Certified bond orders and spin densities of a triangular bipyramid in the attractive Hubbard model

The five sites have one orbital each, and the nine bonds are 1–2–3–4, 1–3, 1–4, 1–5, 2–4, 2–5 and 3–5. The Hamiltonian is H = −t Σ hᵢⱼ + U Σ nᵢ↑nᵢ↓, where hᵢⱼ = Σσ (c†ᵢσ cⱼσ + h.c.) hops along a bond. Here t = 1 and U = −2, so energies are in units of t.

Consider the lowest state of this finite lattice model with seven electrons and total spin S = Sᶻ = 1/2, or the equal mixture if there are several. We bound its expectation values of nine local operators X, such as h₁₄, Sᶻ₁, n₄↑n₄↓ and S₁·S₄. A bond's order is ⟨hᵢⱼ⟩/2.

Bounds are rounded outwards (lower ones down, upper ones up). Ratios and percentages come from the printed numbers.

The one-electron levels are −3.646, 0, 1 (twice) and 1.646, so seven free electrons leave an open shell, with three in the two orbitals at 1. A numerical eigenvector of spin 1/2 over 50 determinants shows that the lowest doublet has ⟨H⟩ ≤ −9.4306, against −9.2884 for the best determinant found, a correlation energy of 0.1422. So that doublet's ⟨X⟩ lies between the least and greatest values over all moments that obey its ceiling on ⟨H⟩, make ⟨A†B⟩ a positive semidefinite matrix, and have ⟨A†Z⟩ = 0 for Z = Σnᵢ − 7 and the total Sᶻ − 1/2 and S⁺. Operators that lead to an impossible sector are set to annihilate the state. They are also invariant under the 12 permutations of the sites that preserve H. A and B run over 1, cᵢσ, nᵢ, nᵢ↑nᵢ↓, cᵢ↑cᵢ↓ and the spins Sᵢ and the families below, together with adjoints, spin-rotated images and i ↔ j.

level | added | moments | ⟨H⟩ ≥ | room under the ceiling | room/correlation energy | seconds for all X
1 | nᵢ↓cᵢ↑ on the 5 sites | 53 | −9.6995 | 0.2689 | 189% | 0.7
2 | c†ⱼ↓cᵢ↑cᵢ↓ on the 9 bonds | 106 | −9.6365 | 0.2059 | 145% | 1.5
3 | nᵢcⱼ↑ on the 9 bonds; c†ᵢσ cⱼσ′ and cᵢσ cⱼσ′ on the 9 bonds; c†ₖ↓cᵢ↑cᵢ↓ on the one pair i, k two bonds apart | 182 | −9.4324 | 0.0018 | 1.3% | 5.1
4 | stationarity conditions, ⟨[H, A†B]⟩ = 0, true of any eigenstate, for A and B of the form cᵢ↑ or nᵢ↓cᵢ↑ | 184 | −9.4318 | 0.0012 | 0.84% | 4.2

Each end of each interval on ⟨X⟩ has its own verified certificate.

X | level 1 | level 2 | level 3 | level 4 | symmetry-averaged trial state
h₁₂ | [−0.19, 0.51] | [−0.16, 0.50] | [0.0027, 0.0474] | [0.0171, 0.0353] | 0.0250
h₁₄ | [0.34, 0.76] | [0.35, 0.75] | [0.6355, 0.6663] | [0.6435, 0.6569] | 0.6517
h₁₄ − h₁₂ | [−0.16, 0.93] | [−0.14, 0.89] | [0.5889, 0.6627] | [0.6083, 0.6397] | 0.6267
Sᶻ₁ | [0.034, 0.180] | [0.038, 0.171] | [0.1269, 0.1373] | [0.1298, 0.1351] | 0.1325
Sᶻ₄ | [−0.02, 0.20] | [−0.006, 0.192] | [0.0441, 0.0597] | [0.0474, 0.0553] | 0.0513
n₁↑n₁↓ | [0.44, 0.74] | [0.45, 0.70] | [0.5486, 0.5611] | [0.5535, 0.5568] | 0.5541
n₄↑n₄↓ | [0.36, 0.79] | [0.40, 0.77] | [0.5191, 0.5418] | [0.5270, 0.5349] | 0.5302
S₁·S₂ | [−0.054, 0.080] | [−0.052, 0.078] | [0.0112, 0.0158] | [0.0123, 0.0146] | 0.0135
S₁·S₄ | [−0.115, 0.011] | [−0.112, 0.011] | [−0.0325, −0.0271] | [−0.0307, −0.0286] | −0.0297

Level 3 proves that ⟨h₁₄⟩ > ⟨h₁₂⟩. Subtracting level 4's intervals of h₁₄ and h₁₂ would give [0.6082, 0.6398], about the same as bounding the difference itself.

A worse trial state raises the ceiling. At level 3 the interval for h₁₂ then grows like this:

ceiling raised by | room | interval | width/√room
0 | 0.0018 | [0.0027, 0.0474] | 1.1
0.002 | 0.0038 | [−0.0071, 0.0584] | 1.1
0.005 | 0.0068 | [−0.0175, 0.0709] | 1.1
0.03 | 0.0318 | [−0.0645, 0.1410] | 1.2

From the first row to the third, the width goes as the room to the power 0.51, near the ½ expected if the least energy at fixed ⟨X⟩ is quadratic in ⟨X⟩.